A strict-correlation bound on the ground state of three electrons hopping on 7 sites in a row

A finite lattice model has three spin-½ electrons, at most two per site. The sites are at A 0, B 1, C 2, D 3, E 4, F 5, G 6. The Coulomb pair energy 120/r is rounded to w = 120, 60, 40, 30, 24, 20 at distances r = 1, 2, 3, 4, 5, 6. A pair on one site has w = 240. A trap 36r² around D gives the rounded site energies v = A 324, B 144, C 36, D 0, E 36, F 144, G 324. With n_i counting the particles on site i, the Hamiltonian is Ĥ = T + Σ v_i n_i + W, where W is the total repulsion and T hops with amplitude −t = −5 along the bonds AB, BC, CD, DE, EF, FG. E₀ is its lowest eigenvalue.

Bounds are rounded outwards (lower ones down, upper ones up). Gaps come from the printed numbers.

The pair energies are
    A   B   C   D   E   F   G
A 240 120  60  40  30  24  20
B     240 120  60  40  30  24
C         240 120  60  40  30
D             240 120  60  40
E                 240 120  60
F                     240 120
G                         240

Upper bounds. Without hopping, the best configuration (list of occupied sites) is CDE, with repulsion 120 + 60 + 120 = 300 and site energy 72, so E₀ ≤ 372. A trial vector from diagonalizing 147 states of least |S_z| gives E₀ ≤ 368.98, with ⟨n⟩ = A 2×10⁻⁵, B 0.03, C 0.97, D 1.00, E 0.97, F 0.03, G 2×10⁻⁵. Gaps are relative to the 3.02 that hopping gains.

Lower bounds. For any potential u, Ĥ = (T + Σ (v_i + u_i) n_i) + (W − Σ u_i n_i). The first part describes free fermions, and is at least the sum of its lowest filled levels, which are rounded down here. The second is classical, and is at least its minimum over the 77 configurations.
1. Take u = 0. The filled levels sum to −2·1.35 + 35.76 = 33.06. The classical minimum is 100, at ADG. So E₀ ≥ 133.06 (gap 7812%).
2. Take u = −v, which leaves bare hopping. The filled levels sum to −2·9.24 − 7.08 = −25.56. The classical minimum is 300 + 72 = 372, at CDE. So E₀ ≥ 346.44 (gap 746%).
3. Take the mean field of the trial occupations, Σ_{j≠i} w_ij ⟨n_j⟩ + 120⟨n_i⟩, rounded and shifted: u = (0, 88, 167, 224, 167, 88, 0). The filled levels sum to 2·200.11 + 202.15 = 602.37. The classical minimum is 220 − 479 = −259, at BDE (tied with CDF). So E₀ ≥ 343.37 (gap 848%).
4. Maximize over u, which is Kohn–Sham theory with the strictly correlated functional, and round: u = (0, 35, 115, 150, 115, 35, 0). The filled levels sum to 2·143.07 + 150.12 = 436.26. The classical minimum is 150 − 230 = −80, at ACE (tied with BDE, CDE, CDF and CEG). So E₀ ≥ 356.26 (gap 421%).

Before u is rounded, mixtures of the free ground states and of the classical minima share one density, A ≈0, B 0.02, C 0.98, D 1.00, E 0.98, F 0.02, G ≈0 (uncertified). The determinant of the filled levels is itself a trial state, with energy at most 437.9, which is worse than not hopping at all. The gap of 12.72 has two sources: the trial vector lies 11.45 above step 4's sum of levels and 1.27 above its classical minimum. Seven of the vector's likeliest configurations are
configuration | repulsion W | Σu | W − Σu above its minimum | probability
CDE | 120 + 60 + 120 = 300 | 380 | 0 | 0.932
BDE | 60 + 40 + 120 = 220 | 300 | 0 | 0.028
CDF | 120 + 40 + 60 = 220 | 300 | 0 | 0.028
CCE | 240 + 60 + 60 = 360 | 345 | 95 | 0.0038
CEE | 60 + 60 + 240 = 360 | 345 | 95 | 0.0038
CDD | 120 + 120 + 240 = 480 | 415 | 145 | 0.0016
DDE | 240 + 120 + 120 = 480 | 415 | 145 | 0.0016

Changing the hopping, with u optimized anew and each gap relative to that hopping's gain:
t | E₀ ≥, with u = 0 | E₀ ≥, best u | E₀ ≤ | gap
2 | 135.5 | 366.071 | 371.508 | 1105%
5 | 133.0 | 356.26 | 368.98 | 421%
8 | 128.8 | 345.64 | 364.50 | 251%
20 | 100.1 | 298.01 | 332.76 | 89%
80 | −128.5 | 24.37 | 76.78 | 18%
200 | −686.1 | −568.96 | −507.48 | 7.0%